Testing second-order perturbation theory for a quadratic-plus-quartic potential in three dimensions

(a) A particle in three dimensions has H = −∇² + V with V = r⁴/5 + r² (ħ²/2m = 1). E₀ is its lowest energy. Let C be the energy through second order in P = r⁴/5. First order is too high and the second-order term is negative, which suggests E₀ ≥ C. Prove or refute this.
(b) E₀ is its lowest energy with angular momentum ℓ = 2. The rest is as in (a).

Bounds are rounded outwards (lower ones down, upper ones up), and in the proof C is rounded towards E₀. Gaps and percentages come from the rounded numbers as printed.

(a) The ground state has no node, so work among radial states. Here ∇²ψ = ψ″ + 2ψ′/r, with weight r².

Without P the state is φ = e^(−r²/2), at energy 3. Averaging over the normalized φ², ⟨rⁿ⁺²⟩/⟨rⁿ⟩ = (n + 3)/2, so ⟨r²⟩ = 3/2, ⟨r⁴⟩ = 15/4, ⟨r⁶⟩ = 105/8 and ⟨r⁸⟩ = 945/16. Then the first order is ⟨r⁴/5⟩ = 3/4. The correction gφ solves −∇²g + 2rg′ = 3/4 − r⁴/5, and matching powers gives g = −r⁴/40 − r²/8. The second order is
  ⟨g(P − 3/4)⟩ = ⟨−r⁸/200 − r⁶/40 + 3r⁴/160 + 3r²/32⟩ = −189/640 − 21/64 + 9/128 + 9/64 = −33/80
so C = 3 + 3/4 − 33/80 = 267/80 = 3.3375.

For real W(r), integrating ‖ψ′ + Wψ‖² by parts gives H = A†A + U, with A = d/dr + W and U = V + div W − W², where div W = W′ + 2W/r (it is enough to treat ψ that vanish near r = 0). As A†A ≥ 0, E₀ ≥ inf U, and a number lies under U if the difference can be written with no negative term. With W = ar, U = r⁴/5 + (1 − a²)r² + 3a, and inf U is largest near a = 1.22. For W = 5r/4,
  div W = 15/4 and W² = 25r²/16
  U = r⁴/5 − 9r²/16 + 15/4
  U − 67/20 = r⁴/5 − 9r²/16 + 2/5 = (1/5)(r² − 45/32)² + 23/5120 ≥ 0
so E₀ ≥ 67/20 = 3.35. That exceeds C, so the claim is true here.

Upper bound. The mean energy of any trial state is at least E₀. The state ψ = e^(−ar²/2) has ⟨rⁿ⁺²⟩/⟨rⁿ⟩ = (n + 3)/(2a), and kinetic energy 3a/2. So ⟨H⟩ = 3a/2 + 3/(4a²) + 3/(2a), which has a minimum near a = 1.32, and a = 4/3 gives E₀ ≤ 2 + 27/64 + 9/8 = 227/64 < 3.5469.

A more flexible state does better. Take ψ = (1 + 2r²/5)φ with φ = e^(−9r²/10), so that ψ′/φ = −18r³/25 − r. Averaging over the normalized φ², ⟨rⁿ⁺²⟩/⟨rⁿ⟩ = 5(n + 3)/18, so ⟨r²⟩ = 5/6, ⟨r⁴⟩ = 125/108, ⟨r⁶⟩ = 4375/1944 and ⟨r⁸⟩ = 21875/3888. Then
  norm = ⟨4r⁴/25 + 4r²/5 + 1⟩ = 5/27 + 2/3 + 1 = 50/27
  kinetic = ⟨324r⁶/625 + 36r⁴/25 + r²⟩ = 7/6 + 5/3 + 5/6 = 11/3
  potential = ⟨4r⁸/125 + 8r⁶/25 + r⁴ + r²⟩ = 175/972 + 175/243 + 125/108 + 5/6 = 1405/486
and E₀ ≤ (11/3 + 1405/486)/(50/27) = 3187/900 < 3.5412.

So 3.3500 ≤ E₀ ≤ 3.5412, a gap of 5.4% of the zero-point energy. Numerically (uncertified) E₀ ≈ 3.53901. On the same scale the lower bound misses it by 5.3%, and the upper bounds 3.5469 and 3.5412 by 0.22% and 0.062%. C = 3.3375 lies below the numerical E₀ by 5.7% of that scale.

(b) Writing ψ = r²Yf(r), with Y a spherical harmonic, makes f a radial function in 7 dimensions, with ∇²f = f″ + 6f′/r and weight r⁶.

Without P the state is φ = e^(−r²/2), at energy 7. Averaging over the normalized φ², ⟨rⁿ⁺²⟩/⟨rⁿ⟩ = (n + 7)/2, so ⟨r²⟩ = 7/2, ⟨r⁴⟩ = 63/4, ⟨r⁶⟩ = 693/8 and ⟨r⁸⟩ = 9009/16. Then the first order is ⟨r⁴/5⟩ = 63/20. The correction gφ solves −∇²g + 2rg′ = 63/20 − r⁴/5, and matching powers gives g = −r⁴/40 − 9r²/40. The second order is
  ⟨g(P − 63/20)⟩ = ⟨−r⁸/200 − 9r⁶/200 + 63r⁴/800 + 567r²/800⟩ = −9009/3200 − 6237/1600 + 3969/3200 + 3969/1600 = −1197/400
so C = 7 + 63/20 − 1197/400 = 2863/400 < 7.158.

For real W(r), integrating ‖f′ + Wf‖² by parts gives H = A†A + U, with A = d/dr + W and U = V + div W − W², where div W = W′ + 6W/r (it is enough to treat f that vanish near r = 0). With W = ar, U = r⁴/5 + (1 − a²)r² + 7a, and inf U is largest near a = 1.41. For W = 3r/2,
  div W = 21/2 and W² = 9r²/4
  U = r⁴/5 − 5r²/4 + 21/2
  U − 547/64 = r⁴/5 − 5r²/4 + 125/64 = (1/5)(r² − 25/8)² ≥ 0
so E₀ ≥ 547/64 > 8.546. That exceeds C, so the claim is true here.

Upper bound. The state f = e^(−ar²/2) has ⟨rⁿ⁺²⟩/⟨rⁿ⟩ = (n + 7)/(2a), and kinetic energy 7a/2. So ⟨H⟩ = 7a/2 + 63/(20a²) + 7/(2a), which has a minimum near a = 1.49, and a = 3/2 gives E₀ ≤ 21/4 + 7/5 + 7/3 = 539/60 < 8.984.

A more flexible state does better. Take f = (1 + r²/4)φ with φ = e^(−7r²/8), so that f′/φ = −7r³/16 − 5r/4. Averaging over the normalized φ², ⟨rⁿ⁺²⟩/⟨rⁿ⟩ = 2(n + 7)/7, so ⟨r²⟩ = 2, ⟨r⁴⟩ = 36/7, ⟨r⁶⟩ = 792/49 and ⟨r⁸⟩ = 20592/343. Then
  norm = ⟨r⁴/16 + r²/2 + 1⟩ = 9/28 + 1 + 1 = 65/28
  kinetic = ⟨49r⁶/256 + 35r⁴/32 + 25r²/16⟩ = 99/32 + 45/8 + 25/8 = 379/32
  potential = ⟨r⁸/80 + 13r⁶/80 + 7r⁴/10 + r²⟩ = 1287/1715 + 1287/490 + 18/5 + 2 = 30791/3430
and E₀ ≤ (379/32 + 30791/3430)/(65/28) < 8.969.

So 8.546 ≤ E₀ ≤ 8.969, a gap of 4.7% of the height above the bottom of the well. Numerically (uncertified) E₀ ≈ 8.9645. On the same scale the lower bound misses it by 4.7%, and the upper bounds 8.984 and 8.969 by 0.22% and 0.050%. C = 7.1575 lies below the numerical E₀ by 20% of that scale.